Local energies for hard-core bosons on a graph of seven sites and eight bonds

The bonds ⟨ij⟩ are 1–2, 2–3, 2–4, 3–4, 3–5, 4–6, 5–7, 6–7. N bosons, at most one to a site, have H = Σ [V nᵢnⱼ − t(bᵢ†bⱼ + bⱼ†bᵢ)]. Enclose the lowest eigenvalue E₀ for
  (a) N = 2; t = 1 on 1–2, 3–4, 2 on 3–5, 4–6 and 3 elsewhere; V = 6 on 1–2, 2–3, 2–4 and 2 elsewhere
  (b) N = 2; t = 1; V = −2

Bounds are rounded outwards (lower ones down, upper ones up). Percentages come from the rounded numbers as printed.

(a) No off-diagonal element is positive, so by Perron–Frobenius some ground state is nonnegative and has every symmetry. Up to the site permutation (3 4)(5 6), the amplitudes (with their weights) are ψ₁ on 1100000 (1), ψ₂ on 1010000 (2), ψ₃ on 1000100 (2), ψ₄ on 1000001 (1), ψ₅ on 0110000 (2), ψ₆ on 0100100 (2), ψ₇ on 0100001 (1), ψ₈ on 0011000 (1), ψ₉ on 0010100 (2), ψ₁₀ on 0010010 (2), ψ₁₁ on 0010001 (2), ψ₁₂ on 0000110 (1), ψ₁₃ on 0000101 (2). The weight w counts the configurations that share an amplitude. H is symmetric for the squared norm Σ wψ², and ⟨H⟩ = Σ wψ(Hψ)/Σ wψ². On the amplitudes, H acts as
  (Hψ)₁ = 6ψ₁ − 6ψ₂
  (Hψ)₂ = −3ψ₁ − ψ₂ − 2ψ₃ − ψ₅
  (Hψ)₃ = −2ψ₂ − 3ψ₄ − ψ₆
  (Hψ)₄ = −6ψ₃ − ψ₇
  (Hψ)₅ = −ψ₂ + 5ψ₅ − 2ψ₆ − 3ψ₈
  (Hψ)₆ = −ψ₃ − 2ψ₅ − 3ψ₇ − 3ψ₉ − 3ψ₁₀
  (Hψ)₇ = −ψ₄ − 6ψ₆ − 6ψ₁₁
  (Hψ)₈ = −6ψ₅ + 2ψ₈ − 4ψ₁₀
  (Hψ)₉ = −3ψ₆ + 2ψ₉ − ψ₁₀ − 3ψ₁₁
  (Hψ)₁₀ = −3ψ₆ − 2ψ₈ − ψ₉ − 3ψ₁₁ − 2ψ₁₂
  (Hψ)₁₁ = −3ψ₇ − 3ψ₉ − 3ψ₁₀ − ψ₁₁ − 2ψ₁₃
  (Hψ)₁₂ = −4ψ₁₀ − 6ψ₁₃
  (Hψ)₁₃ = −2ψ₁₁ − 3ψ₁₂ + 2ψ₁₃
The row sums are 0, −7, −6, −7, −1, −12, −13, −8, −5, −11, −12, −10, −3, so E₀ ≥ −13 (Gershgorin).

For any positive ψ, the lowest level is a weighted average of the entry-by-entry ratios Hψ/ψ, as the overlap of ψ with that nonnegative ground state shows. So the least ratio is a lower bound (Barta), while ⟨H⟩ is an upper bound. ψ = (1, 1, 2, 2, 2, 5, 6, 3, 3, 5, 5, 4, 2) gives Hψ = (0, −10, −13, −18, −10, −48, −62, −26, −29, −47, −51, −32, −18), with ratios of about 0, −10, −6.5, −9, −5, −9.6, −10.33, −8.67, −9.67, −9.4, −10.2, −8, −9. The least gives E₀ ≥ −31/3 ≥ −10.3334, and ⟨H⟩ = (−20 − 52 − 36 − 40 − 480 − 372 − 78 − 174 − 470 − 510 − 128 − 72)/(1 + 2 + 8 + 4 + 8 + 50 + 36 + 9 + 18 + 50 + 50 + 16 + 8) = −608/65 ≤ −9.3538.

ψ = (1, 2, 4, 5, 4, 15, 20, 8, 10, 15, 17, 10, 6) gives Hψ = (−6, −17, −34, −44, −36, −147, −197, −68, −91, −142, −164, −96, −52), with ratios of about −6, −8.5, −8.5, −8.8, −9, −9.8, −9.85, −8.5, −9.1, −9.47, −9.65, −9.6, −8.67. The least gives E₀ ≥ −9.85, and ⟨H⟩ = (−6 − 68 − 272 − 220 − 288 − 4410 − 3940 − 544 − 1820 − 4260 − 5576 − 960 − 624)/(1 + 8 + 32 + 25 + 32 + 450 + 400 + 64 + 200 + 450 + 578 + 100 + 72) = −5747/603 ≤ −9.5306.

Hence −9.85 ≤ E₀ ≤ −9.5306, a gap of 3.4% of the trial energy's depth below the best unsymmetrized configuration (at 0). Numerically (uncertified) E₀ ≈ −9.5477, so the lower bound has 95% of the slack.

(b) Now
  (Hψ)₁ = −2ψ₁ − 2ψ₂
  (Hψ)₂ = −ψ₁ − ψ₂ − ψ₃ − ψ₅
  (Hψ)₃ = −ψ₂ − ψ₄ − ψ₆
  (Hψ)₄ = −2ψ₃ − ψ₇
  (Hψ)₅ = −ψ₂ − 3ψ₅ − ψ₆ − ψ₈
  (Hψ)₆ = −ψ₃ − ψ₅ − ψ₇ − ψ₉ − ψ₁₀
  (Hψ)₇ = −ψ₄ − 2ψ₆ − 2ψ₁₁
  (Hψ)₈ = −2ψ₅ − 2ψ₈ − 2ψ₁₀
  (Hψ)₉ = −ψ₆ − 2ψ₉ − ψ₁₀ − ψ₁₁
  (Hψ)₁₀ = −ψ₆ − ψ₈ − ψ₉ − ψ₁₁ − ψ₁₂
  (Hψ)₁₁ = −ψ₇ − ψ₉ − ψ₁₀ − ψ₁₁ − ψ₁₃
  (Hψ)₁₂ = −2ψ₁₀ − 2ψ₁₃
  (Hψ)₁₃ = −ψ₁₁ − ψ₁₂ − 2ψ₁₃
The row sums are −4, −4, −3, −3, −6, −5, −5, −6, −5, −5, −5, −4, −4, so E₀ ≥ −6.

ψ = (2, 3, 2, 2, 5, 3, 3, 5, 3, 3, 3, 2, 2) gives Hψ = (−10, −12, −8, −7, −26, −16, −14, −26, −15, −16, −14, −10, −9), with ratios of about −5, −4, −4, −3.5, −5.2, −5.33, −4.67, −5.2, −5, −5.33, −4.67, −5, −4.5. The least gives E₀ ≥ −16/3 ≥ −5.3334, and ⟨H⟩ = (−20 − 72 − 32 − 14 − 260 − 96 − 42 − 130 − 90 − 96 − 84 − 20 − 36)/(4 + 18 + 8 + 4 + 50 + 18 + 9 + 25 + 18 + 18 + 18 + 4 + 8) = −496/101 ≤ −4.9108.

ψ = (5, 7, 5, 4, 18, 11, 9, 19, 10, 11, 9, 7, 6) gives Hψ = (−24, −35, −22, −19, −91, −53, −44, −96, −51, −56, −45, −34, −28), with ratios of about −4.8, −5, −4.4, −4.75, −5.06, −4.82, −4.89, −5.05, −5.1, −5.09, −5, −4.86, −4.67. The least gives E₀ ≥ −51/10 = −5.1, and ⟨H⟩ = (−120 − 490 − 220 − 76 − 3276 − 1166 − 396 − 1824 − 1020 − 1232 − 810 − 238 − 336)/(25 + 98 + 50 + 16 + 648 + 242 + 81 + 361 + 200 + 242 + 162 + 49 + 72) = −5602/1123 ≤ −4.9884.

Hence −5.1 ≤ E₀ ≤ −4.9884, a gap of 3.7% of the trial energy's depth below the best unsymmetrized configuration (at −2). Numerically E₀ ≈ −4.9955, so the lower bound has 94% of the slack.